Weighted clusters for the spin-1/2 Heisenberg model on the breathing pyrochlore lattice, J = (1, 0.5)

Spins 1/2 sit on the infinite breathing pyrochlore lattice. Its 3D cell has four sites (A1 to A4), and A2(0,0,1) is A2 shifted by (0,0,1) cells. Each cell's twelve bonds form two symmetry classes:
class 1, J₁ = 1: A1–A2, A1–A3, A1–A4, A2–A3, A2–A4, A3–A4 (making tetrahedra)
class 2, J₂ = 0.5: A1–A2(0,0,1), A1–A3(0,−1,0), A1–A4(−1,0,0), A2–A3(0,−1,−1), A2–A4(−1,0,−1), A3–A4(−1,1,0) (making tetrahedra)
H = Σ J Sᵢ·Sⱼ counts each bond once, with ħ = 1. Bound the ground-state energy per site, e.

Bounds are rounded outwards (lower ones down, upper ones up), and a tiny safety margin can shift even round values. Unless stated otherwise, gaps and percentages come from the printed numbers.

Let c₁, c₂ be the means of ⟨S·S⟩ over each class. Then e = 1.5 c₁ + 0.75 c₂. Adding angular momenta shows 3c₂ ≥ −3/4 on a triangle (A1, A2(0,0,1), A4(−1,0,0)) and 3c₁ ≥ −3/4 on a triangle (A1, A2, A4). Multiplying by 0.25 and 0.5 and summing gives e ≥ −0.5625.

Any state bounds e from above. These repeat a unit along the given cell vectors, perhaps with commuting or disjoint gates on top, so that interval arithmetic can evaluate them on the infinite lattice.
optimized unit | repeated by | e ≤
four unentangled spins | (1,0,0) (0,1,0) (0,0,1) | −0.1875 + 10⁻⁶
four spins with 12 commuting gates exp(−iθSᶻSᶻ), one a bond, in local axes | (1,0,0) (0,1,0) (0,0,1) | −0.375 + 10⁻⁶
one 16-site cluster | (1,1,1) (1,−1,1) (1,−1,−1) | −0.3868
one 16-site cluster joined by four 4-site gates | (1,1,1) (1,−1,1) (1,−1,−1) | −0.3868

For Anderson's cluster bound, spread one cell's total couplings, 6 for c₁ and 3 for c₂, over the matching terms in a cluster, to make an operator W. Averaged over its symmetry copies, ⟨W⟩ = 4e in the ground state, so e ≥ λ/4 for its lowest eigenvalue λ. The weights can be tuned, and other terms added with weights that cancel over equivalent places, since neither changes that average. These are six of 46 clusters tried with tuned weights, each the best trade-off of bound and simplicity in its size range, except III, picked as a weaker contrast:
I, a class-1 triangle with two of its ten neighbours: A1, A2, A4, A1(0,0,−1), A4(−1,0,−1)
II, A1 with its six neighbours: A1, A2, A3, A4, A2(0,0,1), A3(0,−1,0), A4(−1,0,0)
III, a class-1 bond with four of its eight neighbours and two further sites: A1, A2, A3, A4, A1(0,0,−1), A2(0,0,1), A3(1,−1,0), A4(−1,1,0)
IV, a class-1 bond with its eight neighbours: A1, A2, A3, A4, A1(0,0,−1), A2(0,0,1), A3(0,−1,0), A4(−1,0,0), A3(0,−1,−1), A4(−1,0,−1)
V, A1 with its six neighbours and six further sites: A1, A2, A3, A4, A2(0,0,1), A3(0,−1,0), A4(−1,0,0), A1(0,0,−1), A3(0,−1,−1), A4(−1,0,−1), A1(0,0,1), A3(0,0,1), A4(0,0,1)
VI, a class-1 bond with its eight neighbours and six further sites: A1, A2, A3, A4, A1(0,0,−1), A2(0,0,1), A1(0,0,1), A2(0,0,−1), A3(0,−1,0), A4(−1,0,0), A3(0,−1,−1), A4(−1,0,−1), A3(0,0,1), A3(0,0,−1), A4(0,0,1), A4(0,0,−1)

The table has certified lower bounds on e, with the number of free weights in brackets. The gap is from a row's best bound to the best trial state's energy, relative to that energy's magnitude, 0.3868.
cluster | sites | bonds by class | equal weights | tuned weights | added pair terms | added four-site terms | gap | seconds
I | 5 | 3+3 | −0.5626 | −0.5626 (2) | none free | none free | 45% | <0.1
II | 7 | 6+6 | −0.4833 | −0.4387 (2) | none free | none free | 13% | <0.1
III | 8 | 6+4 | −0.6876 | −0.6876 (1) | none free | −0.6876 (2) | 78% | 0.2
IV | 10 | 6+12 | −0.4833 | −0.4381 (5) | −0.4381 (8) | −0.4377 (43) | 13% | 0.4
V | 13 | 12+12 | −0.4798 | −0.4345 (14) | −0.4340 (30) | not run | 12% | 4
VI | 16 | 18+12 | −0.4795 | −0.4340 (9) | −0.4334 (19) | not run | 12% | 33
On VI, tuned weights close 49% of the gap from −0.4795 and added pair terms 0.65%. The 7 sites of II beat the 8 of III by 0.2489.

Number the sites of V from 1 to 13. Each row's terms share its weight evenly.
for | terms | equal weight | mean in a ground state of that W | tuned weight
c₁ | 1–2 | 0.5 | −0.662 | 1.1915
c₁ | 1–3, 1–4 | 1 | 0.000 | 1.4594
c₁ | 2–3, 2–4 | 1 | 0.000 | 1.7538
c₁ | 3–4 | 0.5 | −0.750 | 0.4441
c₁ | 5–11 | 0.5 | −0.245 | 0.2843
c₁ | 5–12, 5–13 | 1 | −0.242 | 0.5685
c₁ | 11–12, 11–13 | 1 | −0.249 | 0.1989
c₁ | 12–13 | 0.5 | −0.252 | 0.0995
c₂ | 1–5 | 0.25 | −0.127 | 0.4822
c₂ | 1–6, 1–7 | 0.5 | 0.000 | 0.6197
c₂ | 2–8 | 0.25 | −0.218 | 0.3683
c₂ | 2–9, 2–10 | 0.5 | −0.023 | 0.7365
c₂ | 5–6, 5–7 | 0.5 | 0.000 | 0.4308
c₂ | 6–7 | 0.25 | −0.750 | 0.1039
c₂ | 8–9, 8–10 | 0.5 | −0.066 | 0.1724
c₂ | 9–10 | 0.25 | −0.618 | 0.0862
Equal weights let c₁ be −0.750 on 3–4 but 0.000 on the equivalent 2–3. Tuning gives these two terms the weights 0.44 and 0.88, and both means become −0.223 in a mixture of the tuned W's lowest states. For total Sᶻ = 1/2, 3/2, 5/2, 7/2, 9/2, W's lowest levels are −1.7377, −1.7377, −1.7377, −1.7377, −1.3234, and no other sector goes below the least of them. With these rounded weights, interval Cholesky factorization proves W ≥ −1.7378, so e ≥ −0.4345.

That optimum still tells apart operators that the lattice makes equivalent. Added terms equalize the sets (a) and (b) in turn, each the best of up to four tried, using 13 of the 16 further free weights.
set | added terms | mean just before its turn | weight
(a) | S·S on 1–9, 1–10 | 0.023 | 0.1212
(a) | S·S on 1–12, 1–13 | 0.031 | −0.1249
(a) | S·S on 2–6, 2–7 | 0.056 | 0.008
(a) | S·S on 3–5, 4–5 | 0.046 | −0.2021
(a) | S·S on 3–7, 4–6 | 0.014 | −0.0693
(a) | S·S on 3–8, 4–8 | 0.038 | 0.1704
(a) | S·S on 3–10, 4–9 | 0.043 | 0.1353
(a) | S·S on 6–11, 7–11 | 0.038 | −0.0119
(a) | S·S on 6–13, 7–12 | 0.040 | −0.0267
(b) | S·S on 1–8 | 0.015 | 0.0782
(b) | S·S on 1–11 | 0.009 | −0.0489
(b) | S·S on 2–5 | 0.012 | −0.0855
(b) | S·S on 3–6, 4–7 | 0.015 | −0.0693
(b) | S·S on 3–9, 4–10 | 0.018 | 0.146
(b) | S·S on 6–12, 7–13 | 0.019 | −0.0205
The 16 earlier weights are now 1.214, 1.3374, 1.8724, 0.4336, 0.2836, 0.554, 0.2048, 0.1002, 0.3568, 0.5549, 0.448, 0.8617, 0.4162, 0.1056, 0.1724, 0.0844. With this rounding, W ≥ −1.7358, so e ≥ −0.4340, a gain of 0.0005. With unrounded weights, the two steps bring 75% and 25% of the gain.

The best lower bound is the table's entry for VI with added pair terms, whose certificate isn't printed. So −0.4334 ≤ e ≤ −0.3868, which is 0.1993 to 0.2459 below the unentangled state's −0.1875. Diagonalizing 20 sites with periods (1,0,2) (1,−1,−1) (0,2,1) gives an uncertified −0.4187.
uncertified mean | optimum of cluster VI | best trial state | difference × coefficient in e
c₁ | −0.2235 | −0.2390 | −0.0233
c₂ | −0.1308 | −0.0378 | 0.0698
The last column adds up to 0.0465, which differs from cluster VI's gap of 0.0466 owing to rounding.

Retuning cluster V, without added terms, at other values of J₂ gives these bounds, beside its uncertified means:
J₂ | e ≥ | c₁ | c₂
−0.1 | −0.3787 | −0.25 | 0.05
0.1 | −0.3782 | −0.25 | −0.04
0.3 | −0.3997 | −0.24 | −0.10
0.7 | −0.4784 | −0.21 | −0.16
0.9 | −0.5290 | −0.19 | −0.18
1.3 | −0.6438 | −0.17 | −0.20
Used as a trial state at another J₂, the original ground state has energy e + (1.5 c₂)(J₂ − 0.5), which can't be below that row's bound. Since e ≤ −0.3868, J₂ = 1.3 gives c₂ ≥ (−0.6438 + 0.3868)/1.2 ≥ −0.215 and J₂ = 0.1 gives c₂ ≤ (−0.3782 + 0.3868)/(−0.6) ≤ −0.014.